Consistent marginals for the spin-1 Heisenberg trimerized chain

Each cell n ∈ ℤ has spins aₙ, bₙ and cₙ of length 1 (ħ = 1), and

H = Σₙ [aₙ·bₙ + bₙ·cₙ + 0.5 cₙ·aₙ₊₁].

Bound the ground-state energy per cell, e, by requiring a cluster's density matrix to look translation invariant.

Gaps and percentages come from the printed, rounded numbers.

On the consecutive sites a₁, b₁, c₁, a₂, b₂, c₂ (written a₁…c₂), sharing each term equally among its copies gives

K = (1/2) (a₁·b₁ + a₂·b₂ + b₁·c₁ + b₂·c₂ + c₁·a₂),

whose translates add up to H. The lowest sectors of K begin at −3.68514 for total spin 0 (15 multiplets), −3.531 for 1 (36) and −3.009 for 2 (40). So e ≥ −3.6852 (bounds are verified and rounded outwards). Averaged over translations, the true state has the same reduced density matrix (marginal) on a₁b₁c₁ and a₂b₂c₂, and minimizing ⟨K⟩ under that condition raises the bound to −3.6177. To see what matters, each row below requires one more operator to have the same mean on all its copies in the cluster. Each was picked for its gain and simplicity, from up to 13 tried at that step.

operator | copies' means in the previous optimal density matrix | e ≥ | part of the full gain so far
aₙ·bₙ | −1.69, −1.23 | −3.61801 | 99.5%

The multipliers of these conditions add terms that cancel between translates. Rounded, they give the certificate

K′ = 0.25 a₁·b₁ + 0.75 a₂·b₂ + 0.5 b₁·c₁ + 0.5 b₂·c₂ + 0.5 c₁·a₂.

The lowest sectors of K′ begin at −3.6199 for total spin 0, −3.532 for 1 and −3.201 for 2. So e ≥ −3.6199. The last row's −3.61801 uses the multipliers before rounding, and the full −3.6177 uses all the conditions, in separate certificates.

Matrix-product states of bond dimension χ give e ≤ −3.398 (χ = 2), −3.472 (χ = 4), −3.535 (χ = 8), −3.536 (χ = 16) and −3.537 (χ = 32). The best product state found has −2.500, so the correlation energy is about 1.037. The table's three lower bounds impose no condition, equal means for the terms of H, and equal marginals. The gap from the third to −3.537 is given relative to the correlation energy.

best cluster tried of each length | states | no condition | terms of H | marginals | gap | time
a₁…a₂ | 81 | −3.793 | −3.793 | −3.793 | 25% | 0.1 s
a₁…b₂ | 243 | −3.654 | −3.619 | −3.619 | 7.9% | 0.2 s
a₁…c₂ | 729 | −3.6852 | −3.618 | −3.6177 | 7.8% | 0.3 s
a₁…a₃ | 2187 | −3.601 | −3.573 | −3.572 | 3.4% | 1 s
a₁…b₃ | 6561 | −3.650 | −3.573 | −3.570 | 3.2% | 11 s

Hence −3.570 ≤ e ≤ −3.537. The lower bound comes from the marginals on a₁…b₃, by a separate certificate that is not printed. On a₁…b₃, operators outside H close 8% of the gap left at −3.573.

uncertified mean | optimum on 6 spins | on 8 | trial state
aₙ·bₙ | −1.479 | −1.479 | −1.456
bₙ·cₙ | −1.479 | −1.448 | −1.456
cₙ·aₙ₊₁ | −1.321 | −1.285 | −1.252

The optimum has entropy under 0.01 bits on a₁…c₂ but 1.80 on a₁b₁c₁, a drop that no translation-invariant state can have. On a₁…b₃ the drop is 1.4 bits.

With coefficient g on O = cₙ·aₙ₊₁, equal marginals within a₁…b₃ and freshly optimized trial states with χ ≤ 16 give:

g | e ≥ | e ≤ | product state | gap | ⟨O⟩ at the optimum | in the trial state
0.25 | −3.264 | −3.240 | −2.250 | 2.4% | −1.151 | −1.103
0.5 | −3.570 | −3.536 | −2.500 | 3.3% | −1.285 | −1.252
0.75 | −3.902 | −3.861 | −2.750 | 3.7% | −1.372 | −1.338
1 | −4.252 | −4.204 | −3.000 | 4.0% | −1.413 | −1.401
1.5 | −4.975 | −4.930 | −3.500 | 3.1% | −1.492 | −1.499